A sum of squares for six Majorana fermions with seven couplings

The γᵢ are Hermitian, with γᵢγⱼ + γⱼγᵢ = 2δᵢⱼ, and act on 8 states, of both fermion parities. A string is a Hermitian product such as iγ₁γ₂, and squares to 1. Enclose the lowest eigenvalue E₀ of
  (a) H = iγ₁γ₂ − iγ₂γ₃ − iγ₃γ₄ + iγ₃γ₅ − γ₁γ₂γ₄γ₅ + γ₂γ₃γ₅γ₆ + γ₃γ₄γ₅γ₆
  (b) H = −iγ₁γ₂ + iγ₂γ₃ + iγ₃γ₄ − 2iγ₃γ₅ + 2γ₁γ₂γ₄γ₅ − γ₂γ₃γ₅γ₆ − γ₃γ₄γ₅γ₆
  (c) H = −4iγ₁γ₂ + 2iγ₂γ₃ + iγ₃γ₄ + 3iγ₃γ₅ − 3γ₁γ₂γ₄γ₅ − 4γ₂γ₃γ₅γ₆ − 2γ₃γ₄γ₅γ₆

Bounds are rounded outwards (lower ones down, upper ones up). Unless stated otherwise, percentages come from the rounded numbers as printed.

(a) Giving each term its own lowest eigenvalue, E₀ ≥ −7. The aim is to write the energy as a constant plus squares A†A, whose means cannot be negative. Take
  A₁ = 9γ₁γ₂γ₄γ₅ − 4iγ₄γ₅ − 4γ₁γ₂γ₃γ₆ + 4γ₁γ₃γ₄γ₆
    A₁² = 129 + 72iγ₁γ₂ + 72γ₃γ₄γ₅γ₆ + 72γ₂γ₃γ₅γ₆ + 32iγ₁γ₂γ₃γ₄γ₅γ₆
  A₂ = 2 − iγ₂γ₃ − iγ₃γ₄ + iγ₃γ₅ − γ₁γ₂γ₄γ₅
    A₂² = 8 − 4iγ₂γ₃ − 4iγ₃γ₄ + 4iγ₃γ₅ − 4γ₁γ₂γ₄γ₅
Let W = A₁² + 18A₂², and compare it with the energy term by term:
operator | coefficient in W | in 72H
iγ₁γ₂ | 72 | 72
iγ₂γ₃ | 18·(−4) = −72 | −72
iγ₃γ₄ | 18·(−4) = −72 | −72
iγ₃γ₅ | 18·4 = 72 | 72
γ₁γ₂γ₄γ₅ | 18·(−4) = −72 | −72
γ₂γ₃γ₅γ₆ | 72 | 72
γ₃γ₄γ₅γ₆ | 72 | 72
iγ₁γ₂γ₃γ₄γ₅γ₆ | 32 | 0
1 | 129 + 18·8 = 273 | 0
So 72H = W − 273 − 32iγ₁γ₂γ₃γ₄γ₅γ₆. As ⟨W⟩ ≥ 0 and no string's mean exceeds 1 in size, E₀ ≥ (−273 − 32)/72 = −305/72 ≥ −4.2362.

For an upper bound, start from the state with iγ₁γ₂ = iγ₃γ₅ = −1, iγ₄γ₆ = 1. With c = cos θ and s = sin θ, U = exp(iθG/2) has U†PU = cP + i·sPG if P anticommutes with G. Apply U in turn for
  G = iγ₄γ₅, c₁ = 21/29, s₁ = 20/29
  G = iγ₂γ₄, c₂ = 15/17, s₂ = 8/17
  G = γ₁γ₂γ₃γ₄, c₃ = 21/29, s₃ = −20/29
Only products of the fixed strings have nonzero means in the starting state, so ⟨iγ₁γ₂⟩ = ⟨γ₃γ₄γ₅γ₆⟩ = −c₂ = −15/17, ⟨iγ₂γ₃⟩ = s₁s₂ = 160/493, ⟨iγ₃γ₄⟩ = s₁c₂ = 300/493, ⟨iγ₃γ₅⟩ = −c₁c₃ = −441/841, ⟨γ₁γ₂γ₄γ₅⟩ = −c₁s₃ = 420/841, ⟨γ₂γ₃γ₅γ₆⟩ = −s₂ = −8/17. This gives ⟨H⟩ = −15/17 − 160/493 − 300/493 − 441/841 − 420/841 − 8/17 − 15/17 ≤ −4.1921.

Hence −4.2362 ≤ E₀ ≤ −4.1921, a gap of 1.1% of the trial energy's depth below the spectrum's mean (at 0). Numerically (uncertified) E₀ ≈ −4.2093, so the lower bound has 61% of the slack. Of the unrounded lower bound's slack in the ground state, in shares rounded to add up, the squares in turn hold 47%, 53%, and the leftover terms 0%.

(b) Term by term, E₀ ≥ −9. Take
  A₁ = 1 + 3iγ₂γ₃ − γ₂γ₄ + 2γ₂γ₅ − 2iγ₁γ₃γ₄γ₅
    A₁†A₁ = 19 + 6iγ₂γ₃ + 6iγ₃γ₄ − 12iγ₃γ₅ + 12γ₁γ₂γ₄γ₅
  A₂ = 9iγ₂γ₃ − 4γ₁γ₃ + 4iγ₅γ₆ − 4iγ₂γ₄γ₅γ₆
    A₂†A₂ = 129 − 72iγ₁γ₂ − 72γ₂γ₃γ₅γ₆ − 72γ₃γ₄γ₅γ₆ + 32iγ₁γ₂γ₃γ₄γ₅γ₆
Let W = 12A₁†A₁ + A₂†A₂:
operator | in W | in 72H
iγ₁γ₂ | −72 | −72
iγ₂γ₃ | 12·6 = 72 | 72
iγ₃γ₄ | 12·6 = 72 | 72
iγ₃γ₅ | 12·(−12) = −144 | −144
γ₁γ₂γ₄γ₅ | 12·12 = 144 | 144
γ₂γ₃γ₅γ₆ | −72 | −72
γ₃γ₄γ₅γ₆ | −72 | −72
iγ₁γ₂γ₃γ₄γ₅γ₆ | 32 | 0
1 | 12·19 + 129 = 357 | 0
So 72H = W − 357 − 32iγ₁γ₂γ₃γ₄γ₅γ₆. Thus E₀ ≥ (−357 − 32)/72 = −389/72 ≥ −5.4028.

For an upper bound, start from the state with iγ₁γ₂ = iγ₄γ₅ = 1, iγ₃γ₆ = −1. Apply U in turn for
  G = γ₁γ₂γ₃γ₄, c₁ = 21/29, s₁ = 20/29
  G = iγ₂γ₄, c₂ = 15/17, s₂ = 8/17
  G = γ₁γ₂γ₃γ₅, c₃ = 12/13, s₃ = 5/13
  G = γ₁γ₃γ₄γ₅, c₄ = 24/25, s₄ = −7/25
Then ⟨iγ₁γ₂⟩ = ⟨γ₃γ₄γ₅γ₆⟩ = c₂c₄ − s₂s₃s₄ = 992/1105, ⟨iγ₂γ₃⟩ = c₁c₃s₄ = −1764/9425, ⟨iγ₃γ₄⟩ = −c₁s₃ = −105/377, ⟨iγ₃γ₅⟩ = s₁ = 20/29, ⟨γ₁γ₂γ₄γ₅⟩ = −c₁c₃c₄ = −6048/9425, ⟨γ₂γ₃γ₅γ₆⟩ = s₂c₃ = 96/221. This gives ⟨H⟩ = −992/1105 − 1764/9425 − 105/377 − 2·(20/29) + 2·(−6048/9425) − 96/221 − 992/1105 ≤ −5.3582.

Hence −5.4028 ≤ E₀ ≤ −5.3582, a gap of 0.83% of the trial energy's depth below the spectrum's mean (at 0). Numerically E₀ ≈ −5.3852, so the upper bound has 61% of the slack. The squares hold 56%, 44%, and the leftover terms 0%.

(c) Term by term, E₀ ≥ −19. Take
  A₁ = 10iγ₂γ₃ − 6γ₁γ₃ + 6iγ₅γ₆ − 3iγ₂γ₄γ₅γ₆
    A₁†A₁ = 181 − 120iγ₁γ₂ − 120γ₂γ₃γ₅γ₆ − 60γ₃γ₄γ₅γ₆ + 36iγ₁γ₂γ₃γ₄γ₅γ₆
  A₂ = 2 + 5iγ₂γ₃ − γ₂γ₄ − 3γ₂γ₅ + 3iγ₁γ₃γ₄γ₅
    A₂†A₂ = 48 + 20iγ₂γ₃ + 10iγ₃γ₄ + 30iγ₃γ₅ − 30γ₁γ₂γ₄γ₅
Let W = A₁†A₁ + 3A₂†A₂:
operator | in W | in 30H
iγ₁γ₂ | −120 | −120
iγ₂γ₃ | 3·20 = 60 | 60
iγ₃γ₄ | 3·10 = 30 | 30
iγ₃γ₅ | 3·30 = 90 | 90
γ₁γ₂γ₄γ₅ | 3·(−30) = −90 | −90
γ₂γ₃γ₅γ₆ | −120 | −120
γ₃γ₄γ₅γ₆ | −60 | −60
iγ₁γ₂γ₃γ₄γ₅γ₆ | 36 | 0
1 | 181 + 3·48 = 325 | 0
So 30H = W − 325 − 36iγ₁γ₂γ₃γ₄γ₅γ₆. Thus E₀ ≥ (−325 − 36)/30 = −361/30 ≥ −12.0334.

For an upper bound, start from the state with iγ₁γ₂ = iγ₃γ₆ = 1, iγ₄γ₅ = −1. Apply U in turn for
  G = γ₁γ₂γ₃γ₄, c₁ = 21/29, s₁ = 20/29
  G = iγ₂γ₄, c₂ = 4/5, s₂ = 3/5
  G = γ₁γ₃γ₄γ₅, c₃ = 40/41, s₃ = 9/41
  G = γ₁γ₂γ₃γ₅, c₄ = 24/25, s₄ = −7/25
Then ⟨iγ₁γ₂⟩ = ⟨γ₃γ₄γ₅γ₆⟩ = c₂c₃ = 32/41, ⟨iγ₂γ₃⟩ = −c₁s₃ = −189/1189, ⟨iγ₃γ₄⟩ = c₁c₃s₄ = −1176/5945, ⟨iγ₃γ₅⟩ = −s₁ = −20/29, ⟨γ₁γ₂γ₄γ₅⟩ = c₁c₃c₄ = 4032/5945, ⟨γ₂γ₃γ₅γ₆⟩ = s₂c₄ − c₂s₃s₄ = 3204/5125. This gives ⟨H⟩ = −4·(32/41) + 2·(−189/1189) − 1176/5945 + 3·(−20/29) − 3·(4032/5945) − 4·(3204/5125) − 2·(32/41) ≤ −11.8029.

Hence −12.0334 ≤ E₀ ≤ −11.8029, a gap of 2.0% of the trial energy's depth below the spectrum's mean (at 0). Numerically E₀ ≈ −11.9286, so the upper bound has 55% of the slack. The squares hold 51%, 49%, and the leftover terms 0%.